Barta bounds for the 2pσ level of NC¹²⁺ at R = 0.8

An electron in ℝ³ has H = −½Δ − 7/r_A − 6/r_B in atomic units, with A and B fixed 0.8 apart. With ξ = (r_A+r_B)/0.8 and η = (r_B−r_A)/0.8, 2pσ is f(ξ)g(η), where f has no node and g has one node. We enclose its energy E without any integral.

Bounds are rounded outwards (lower ones down, upper ones up). Gaps come from the printed bounds.

For E = −(25/8)p², 2r_Ar_B(H−E) acts on fg as the sum of
X = −(ξ²−1)∂² − 2ξ∂ + p²(ξ²−1) − 10.4ξ and Y = −(1−η²)∂² + 2η∂ + p²(1−η²) − 0.8η.
X's lowest eigenvalue α and Y's second β grow with p and cancel at 2pσ, so α + β ≥ 0 at some p proves E ≥ −(25/8)p². Barta's inequality, applied between the nodes, keeps them within the ranges of Xf/f and Yg/g for trial functions with the right numbers of nodes. These ratios have poles unless Xf and Yg vanish at the nodes.

From below, take p = 2.935, t = (ξ−1)/(ξ+1) in [0,1), and f = (ξ+1)^(0.78) e^(−2.935ξ)h(t). Then Xf/f has the term (5.87×1.78 − 10.4)ξ ≥ 0.0486, and the rest is −5.3586 − 0.6084t − [t(1−t)²h″ + (1 − 12.18t − 0.56t²)h′]/h. Put h = exp(∫v dt) with v = 0.05. That makes the rest
−5.4086 − 0.0019t + 0.033t² − 0.0025t³,
whose turning and end values are −5.4086 at t = 0, −5.4086 at 0.03 and −5.3800 at 1. Adding the ξ term's 0.0486, α ≥ −5.361.
Put g = (η−0.42)exp(∫v dη) with v = ℓ + (η−0.42)(1.75 + 0.01η − 0.26η²), where ℓ ≈ 0.5100 has the least degree that makes Yg vanish at 0.42. Then Yg/g = 8.6142 − 0.8η − 8.6142η² − (1−η²)(1.7964 − 0.5474η + 2.2142η² + 0.5332η³ − 0.8936η⁴ − 0.0620η⁵ + 0.0676η⁶) + 2η(−0.2250 + 1.7458η + 0.1192η² − 0.26η³) − (1.0716 − 0.9999η − 4.02η² − 0.02η³ + 0.52η⁴), the last bracket coming from differentiating the factor (η−0.42). That is
5.7461 + 0.2972η − 1.5203η² − 0.8222η³ + 2.0678η⁴ + 0.5952η⁵ − 0.9612η⁶ − 0.0620η⁷ + 0.0676η⁸,
whose turning and end values are 5.3917 at η = −1, 5.4022 at −0.94, 5.3673 at −0.69, 5.7601 at 0.09, 5.3749 at 0.85 and 5.4082 at 1. So β ≥ 5.367, α + β ≥ 0.006, and E ≥ −(25/8)(2.935)² ≥ −26.92. Here and below, coefficients are shown rounded, but each step and value uses the exact ones.

From above, take p = 2.913, and f = (ξ+1)^(0.785) e^(−2.913ξ)h(t). Then Xf/f has the term (5.826×1.785 − 10.4)ξ ≤ −0.00059, and the rest is −5.3584 − 0.6162t − [t(1−t)²h″ + (1 − 12.082t − 0.57t²)h′]/h. Put h = exp(∫v dt) with v = 0.049. That makes the rest
−5.4074 − 0.0266t + 0.0327t² − 0.0024t³,
whose turning and end values are −5.4074 at t = 0, −5.4130 at 0.43 and −5.4037 at 1. Adding the ξ term's −0.00059, α ≤ −5.404.
Put g = (η−0.367)exp(∫v dη) with v = ℓ + (η−0.367)(1.806 + 0.145η − 0.221η²), where ℓ ≈ 0.4241 has the least degree that makes Yg vanish at 0.367. Then Yg/g = 8.4856 − 0.8η − 8.4856η² − (1−η²)(1.8098 − 0.3845η + 2.3013η² + 0.8981η³ − 0.7236η⁴ − 0.0999η⁵ + 0.0488η⁶) + 2η(−0.2387 + 1.7528η + 0.2261η² − 0.221η³) − (1.3007 − 0.5582η − 4.054η² − 0.29η³ + 0.442η⁴)
= 5.3751 − 0.3346η − 1.4176η² − 0.5404η³ + 2.1409η⁴ + 0.9981η⁵ − 0.7724η⁶ − 0.0999η⁷ + 0.0488η⁸,
whose turning and end values are 5.3518 at η = −1, 5.3970 at −0.87, 5.3463 at −0.53, 5.3965 at −0.14, 4.8441 at 0.68 and 5.3980 at 1. So β ≤ 5.398, α + β ≤ −0.006, and E ≤ −(25/8)(2.913)² ≤ −26.51.

At p = 2.935, α's floor −5.361 becomes −5.92 without the coefficient 0.05. At p = 2.935, β's floor 5.367 becomes 5.11 with the node 0.42 at 0.37, 5.30 with the node 0.42 at 0.47, 0.42 without the coefficient 1.75, 5.350 without the coefficient 0.01 and 4.94 without the coefficient −0.26. Without (ξ+1)^(0.78), Xf/f would fall like −4.53ξ and give no bound.

Tuning p, the nodes and the polynomials in the two exponents, of the listed degrees in t and η, gives these bounds on E. It starts from a fit to the finite-difference results below. The slack is how far the floors lie under α and β at the true p.
degrees | lower | upper | gap/(−E) | slack under α, β | time
0, 1 | −57.6 | −16.0 | 156% | 0.6, 3 | 90 ms
0, 2 | −29.4 | −24.8 | 17% | 0.6, 0.2 | 0.2 s
1, 3 | −26.96 | −26.13 | 3.1% | 0.0002, 0.07 | 0.3 s
1, 4 | −26.82 | −26.55 | 1.0% | 0.0002, 0.03 | 0.2 s
2, 5 | −26.736 | −26.692 | 0.16% | 7×10⁻⁶, 0.008 | 0.2 s
3, 7 | −26.7064 | −26.7028 | 0.013% | <10⁻⁶, 0.0005 | 0.2 s
4, 9 | −26.70443 | −26.70405 | 0.0014% | <10⁻⁶, 5×10⁻⁵ | 0.2 s

Finite differences, uncertified, give E ≈ −26.7042 and α = −β ≈ −5.382, with g vanishing at η ≈ 0.421.